Boundary terms in a cluster bound for the Hubbard model on a two-dimensional net with triangles, 8-rings and three sites per cell at n = 2/3

Spin-½ electrons move on an infinite two-dimensional lattice with sites A, B and C in each cell. Each cell's bonds, with the far end's cell offset in brackets, are of five types:
  α: A–C
  β: B–C
  γ: B–C(1,0), C–B(1,0)
  δ: C–C(1,0)
  ζ: A–A(1,1)
Coordination numbers are 3 for A and B, and 6 for C.

  H = −Σ_bonds t T_ij + Σ_sites U d_i,

with T_ij = Σ_σ (c†_iσ c_jσ + h.c.), n_i = n_i↑ + n_i↓ and d_i = n_i↑ n_i↓. Here t = 1 and U = 4. There are n = 2/3 electrons per site, or 2 per cell, and e is the ground-state energy per site.

Take the cluster A00 C01 A11 B11 C11 C21, with sites numbered 1 to 6 in that order. Sites are named by position, so B10 is site B of cell (1,0). Which equalities between the means of equivalent operators raise its lower bound on e most, starting from equal weights?

Bounds are rounded outwards (lower ones down, upper ones up). Gaps and percentages come from the printed numbers.

Averaging a ground state over the lattice's symmetries keeps its energy and gives equivalent terms equal means. So if a cluster operator h has the same total coefficient, for each type of term, as one cell of H − μ Σ n_i, then 3e − 2μ = ⟨h⟩, which is at least the lowest level λ of h over all sectors of particle number and Sᶻ. Each bound has its own best μ, and a cluster's means refer to a mixture of the lowest states of h with the right density. The cluster has the bonds α 35, β 45, γ 24 46, δ 25 56, ζ 13. Equal weights give
  h = −(T_13 + T_24 + T_35 + T_45 + T_46) − 0.5(T_25 + T_56) + 2(d_1 + d_3) + 4 d_4 + (4/3)(d_2 + d_5 + d_6) − μ[0.5(n_1 + n_3) + n_4 + (1/3)(n_2 + n_5 + n_6)],
and e ≥ −1.8200 at μ ≈ −0.67. The largest sector has 400 states. Some of the means that should agree are (uncertified)
  d_1 0.077, d_3 0.147;
  d_2 0.034, d_5 0.098;
  n_1 0.797, n_3 0.923;
  n_2 0.499, n_5 0.712.

Upper bounds come from trial states. Uncorrelated sites, filled at random so as to minimize just the on-site terms, have energy 0. A Hartree–Fock state in a tripled cell (local spins up to 0.31, hardly any net spin, densities that differ by up to 0.31 on equivalent sites) gives e ≤ −1.1118. Separate strips holding 5/6 of the bonds, in matrix-product states of bond dimension 50, give e ≤ −1.0189. A gap is the distance from a lower bound to −1.1118, relative to the energy 1.1118 gained over the uncorrelated sites.

If operators F and G are equivalent in the lattice, a multiple of F − G may be added to h, and the best one forces ⟨F⟩ = ⟨G⟩. Below, operators are averaged over the permutations generated by (2 6). We write X_ij = Σ_σ (c†_iσ c_jσ + h.c.) n_i,−σ. For the five types of operator whose means disagree most, among simple ones on up to three orbitals, imposing just the most violated relation gives
  n_5 − n_2, with mean 0.213: e ≥ −1.8022;
  X_31 − X_13, with mean 0.199: e ≥ −1.8142;
  n_3 − n_1, with mean 0.126: e ≥ −1.8165;
  X_52 − X_25, with mean 0.107: e ≥ −1.8073;
  d_3 − d_1, with mean 0.070: e ≥ −1.8134.
Each step below makes such trials and keeps the best, reoptimizing all coefficients. An arrow is a translation, and ~ another symmetry.
step | F | G | their sites | ⟨F⟩, ⟨G⟩ before | both after | lower bound | its rise as a share of the starting gap
1 | n_5 | n_2 | C11 → C01 | 0.712, 0.499 | 0.561 | −1.8022 | 2.5%
2 | d_3 | d_1 | A11 → A00 | 0.152, 0.081 | 0.116 | −1.7957 | 0.9%
3 | d_5 | d_2 | C11 → C01 | 0.057, 0.040 | 0.049 | −1.7931 | 0.4%
4 | n_1 | n_3 | A00 → A11 | 0.902, 0.876 | 0.887 | −1.7923 | 0.1%
5 | X_13 | X_31 | A00 A11 ~ A11 A00 | 0.705, 0.700 | 0.703 | −1.7922 | 0.01%
6 | X_52 | X_25 | C11 C01 ~ C01 C11 | 0.179, 0.174 | 0.177 | −1.7921 | 0.01%

At step 3 the largest mismatch, 0.028 between X_52 and X_25, would have gained 0.0015, against 0.0026 for the one kept. Steps 5 and 6 bring in operators that h did not contain. Rounded to three decimals, the final certificate, at μ = −0.689, adds to h
  0.331(n_5 − n_2) + 1.324(d_3 − d_1) + 0.777(d_5 − d_2) + 0.179(n_1 − n_3) + 0.141(X_13 − X_31) + 0.1(X_52 − X_25).
With 0, 1, 2, … electrons the lowest levels are about 0.00, −1.86, −3.36, −3.948, −3.998, −3.72, −2.96, −1.51, 0.18, 2.87, 6.21, 10.70, 16.13. The proved minimum gives e ≥ [−3.9982 − 0.689 × 2]/3 ≥ −1.7921.

Optimizing the weights of H's terms imposes 4 relations and gives −1.7923. Whole families add to that:
family | more relations | lower bound | share of that gap closed
+ the families on up to two orbitals together | 4 | −1.7921 | 0.03%
The families X_ij and n_i d_j, with four relations in all, gain next to nothing alone and have no row. The last row took 0.2 s from a warm start, and the six chosen relations reach 100% of its gain over their starting point.

The gap 0.6803 of the best bound splits among the terms of H by the difference of their uncertified means:
term | coefficient per site | mean in the bound | in the best trial state | part of the gap
d_i on A | 4/3 | 0.11815 | 0.10178 | −0.0218
d_i on B | 4/3 | 0.04110 | 0.06368 | 0.0301
d_i on C | 4/3 | 0.04859 | 0.11463 | 0.0881
T_ij on α bonds | −1/3 | 0.88525 | 0.59119 | 0.0980
T_ij on β bonds | −1/3 | 0.82792 | 0.88132 | −0.0178
T_ij on γ bonds | −2/3 | 1.06815 | 0.65711 | 0.2740
T_ij on δ bonds | −1/3 | 0.74132 | 0.71046 | 0.0103
T_ij on ζ bonds | −1/3 | 1.61671 | 0.95879 | 0.2193
These approximate parts add up to 0.6802.

Result: −1.7921 ≤ e ≤ −1.1118, a gap of 61%. The lower bound comes from step 6, as worked above.